Moment hierarchy for the mixed-field Ising antiferromagnet on the triangle-decorated kagome lattice, J = (1, 1), g = 3, h = 0.4

Spins 1/2 with Pauli matrices X, Y, Z sit on the infinite kagome lattice with an extra site joined to both ends of every bond. Its 2D cell has nine sites (A1 to A3, B1 to B6), and A2(0,1) is A2 shifted by (0,1) cells. Each cell's 18 bonds form two symmetry classes:
class 1, J₁ = 1: A1–A2, A1–A2(0,1), A1–A3, A1–A3(−1,1), A2–A3, A2–A3(−1,0) (original bonds, making a connected net)
class 2, J₂ = 1: A1–B1, A1–B3, A1–B4(−1,1), A1–B5, A2–B1(0,−1), A2–B2, A2–B3, A2–B6(−1,0), A3–B2, A3–B4, A3–B5, A3–B6 (making a connected net)
H = Σ J ZᵢZⱼ − h Σ Xᵢ − g Σ Zᵢ counts each bond once, with g = 3 and h = 0.4. Bound the ground-state energy per site, e.

Bounds and proved ranges are rounded outwards (lower ends down, upper ends up). Gaps and percentages come from the printed numbers.

Let z₁, z₂ be the means of ⟨ZZ⟩ over each class, x(A), x(B) those of ⟨X⟩ over each letter's sites and m(A), m(B) those of ⟨Z⟩ over each letter's sites. Then e = (2/3)z₁ + (4/3)z₂ − (2/15)x(A) − (4/15)x(B) − m(A) − 2m(B). Squares give a first bound. Products are symmetrized, so that anticommuting strings cancel, and a string outside H is bounded by ±1.
Call A1 site 0 and A2, A3, A2(0,1), A3(−1,1), B1, B3, B5, B4(−1,1) sites 1 to 8, with T₁ = Z₀Z₁+Z₀Z₂+Z₀Z₃+Z₀Z₄, T₂ = Z₀Z₅+Z₀Z₆+Z₀Z₇+Z₀Z₈, T₃ = X₀ and T₄ = Z₀. For V = −2.52 − 0.76 T₁ + T₃ − 0.66 T₄,
  0 ≤ V² = 6.3504 + 3.8304 T₁ − 5.04 T₃ + 3.3264 T₄ + 0.5776 T₁² − 1.52 T₁T₃ + 1.0032 T₁T₄ + T₃² − 1.32 T₃T₄ + 0.4356 T₄².
On average T₁ = 4z₁, T₃ = x(A), T₄ = m(A), T₁² ≤ 12 + 4z₁, T₁T₃ = 0, T₁T₄ = 4m(A), T₃² = 1, T₃T₄ = 0 and T₄² = 1, so 17.632 z₁ − 5.04 x(A) + 7.3392 m(A) ≥ −14.7172.
Call B1 site 0 and A1, A2(0,1) sites 1 to 2, with T₁ = Z₀Z₁+Z₀Z₂, T₂ = X₀ and T₃ = Z₀. For V = −1.12 − 0.33 T₁ + 0.13 T₂ + T₃,
  0 ≤ V² = 1.2544 + 0.7392 T₁ − 0.2912 T₂ − 2.24 T₃ + 0.1089 T₁² − 0.0858 T₁T₂ − 0.66 T₁T₃ + 0.0169 T₂² + 0.26 T₂T₃ + T₃².
On average T₁ = 2z₂, T₂ = x(B), T₃ = m(B), T₁² = 2 + 2z₁, T₁T₂ = 0, T₁T₃ = 2m(A), T₂² = 1, T₂T₃ = 0 and T₃² = 1, so 0.2178 z₁ + 1.4784 z₂ − 0.2912 x(B) − 1.32 m(A) − 2.24 m(B) ≥ −2.4891.
Multiplying by 0.02646 and 25/28 and adding gives e ≥ −2.61183 + R, with the remainder R = 0.00566 z₁ + 0.01334 z₂ + 0.00003 x(A) − 0.00667 x(B) − 0.01563 m(A) (rounded away from zero). Since z₁ ≥ −1, z₂ ≥ −1, x(A) ≥ −1, x(B) ≤ 1 and m(A) ≤ 1, R ≥ −0.04133. So e ≥ −2.6532.

Any state bounds e from above. These repeat a unit along the given cell vectors, perhaps with commuting or disjoint gates on top, so that interval arithmetic can evaluate them on the infinite lattice.
optimized unit | repeated by | e ≤
nine unentangled spins | (1,0) (0,1) | −2.3683
nine spins with 18 commuting gates exp(−iθSᶻSᶻ), one a bond, in local axes | (1,0) (0,1) | −2.3693
one 14-site and one 13-site cluster | (1,0) (1,−3) | −2.3690
one 14-site and one 13-site cluster joined by three 4-site gates | (1,0) (1,−3) | −2.3694

The matrix ⟨P†Q⟩ over any list of operators is positive semidefinite in every state. A ground state averaged over symmetries keeps its energy, so entries can be equated under translations and 12 point operations, and many vanish or coincide by spin symmetries and time reversal. Optimizing over the remaining entries, or moments, is a semidefinite program, whose dual certificate is verified in interval arithmetic. Lists are centred on A1 and B1, with 1 included, and reach is the sum of an operator's sites' distances from the centre, in bonds. For example, with A1, A2, B1, A3 as sites 0 to 3, the matrix's real part includes
P \ Q | Z₀ | Z₁ | Z₂ | Z₃ | iY₀
Z₀ | 1 | z₁ | z₂ | z₁ | x(A)
Z₁ | z₁ | 1 | ⟨Z₁Z₂⟩ | z₁ | 0
Z₂ | z₂ | ⟨Z₁Z₂⟩ | 1 | ⟨Z₂Z₃⟩ | 0
Z₃ | z₁ | z₁ | ⟨Z₂Z₃⟩ | 1 | 0
iY₀ | x(A) | 0 | 0 | 0 | 1

rung | operators added (how many at each centre) | moments | e ≥ | relative gap to −2.3694 | seconds
1 | X, Y, Z to reach 1 (27+9); H's own bond strings to reach 1 (8+2) | 72 | −2.4070 | 1.6% | <0.1
2 | X, Y, Z to reach 2 (81+42); H's own bond strings to reach 2 (14+3) | 324 | −2.3851 | 0.66% | 0.1
3 | other Pauli strings on bonds to reach 2 (112+24) | 1355 | −2.3736 | 0.18% | 1
4 | X, Y, Z to reach 3 (183+108); H's own bond strings to reach 6 (112+63) | 3871 | −2.3729 | 0.15% | 25

Starting from rung 3's −2.3736, each group of operators is either dropped or extended by one shell, and the extensions' gains were used to choose rung 4:
operators | e ≥ if dropped | next reach (how many) | moments | e ≥ if extended
X, Y, Z | −2.3777 | 3 (183+108) | 2468 | −2.3733
H's own bond strings | −2.3931 | 3 (34+15) | 1652 | −2.3735
other Pauli strings on bonds | −2.3851 | not run | – | –
Dropping H's own bond strings costs most, 0.0195 or 464% of that rung's gap. Of the extensions that were run, that of X, Y, Z gains most, 0.0003 or 7.1% of that rung's gap.

Rung 4 raises the −2.6532 worked out above to −2.3729, with a separate certificate that isn't printed. So −2.3729 ≤ e ≤ −2.3694. Minimizing and maximizing a mean under rung 3 and e ≤ −2.3694 bounds it too.
symmetry-averaged mean | rung 4, uncertified | best trial state | proved range
z₁ | −0.322 | −0.326 | −0.334 to −0.293
z₂ | −0.274 | −0.288 | −0.318 to −0.213
x(A) | 0.376 | 0.302 | not run
x(B) | 0.122 | 0.119 | not run
m(A) | −0.274 | −0.288 | not run
m(B) | 0.992 | 0.992 | ≥ 0.979
ZZ on A1–B2 (2 steps) | −0.268 | not run | −0.314 to −0.204
ZZ on A1–B6 (2 steps) | −0.271 | not run | −0.330 to −0.199
ZZ on A1–B1(−1,0) (3 steps) | −0.273 | not run | −0.338 to −0.184
ZZ on A1–B4(−1,0) (3 steps) | −0.273 | not run | not run
ZZ on A1–B1(1,0) (4 steps) | −0.269 | not run | not run

At other values of h, rung 3 and a state with commuting gates, its repeating unit and angles chosen afresh for each row, give these bounds, beside some of the rung's uncertified means:
h | e ≥ | e ≤ | relative gap | x(A) | x(B) | ZZ on A1–B2
0 | −2.3334 | −2.3333 | 0.0043% | 0.00 | 0.00 | −0.33
0.2 | −2.3429 | −2.3423 | 0.026% | 0.18 | 0.06 | −0.32
0.6 | −2.4264 | −2.4143 | 0.50% | 0.56 | 0.19 | −0.20
0.8 | −2.4984 | −2.4774 | 0.85% | 0.69 | 0.26 | −0.15
1.2 | −2.6848 | −2.6653 | 0.73% | 0.81 | 0.38 | −0.08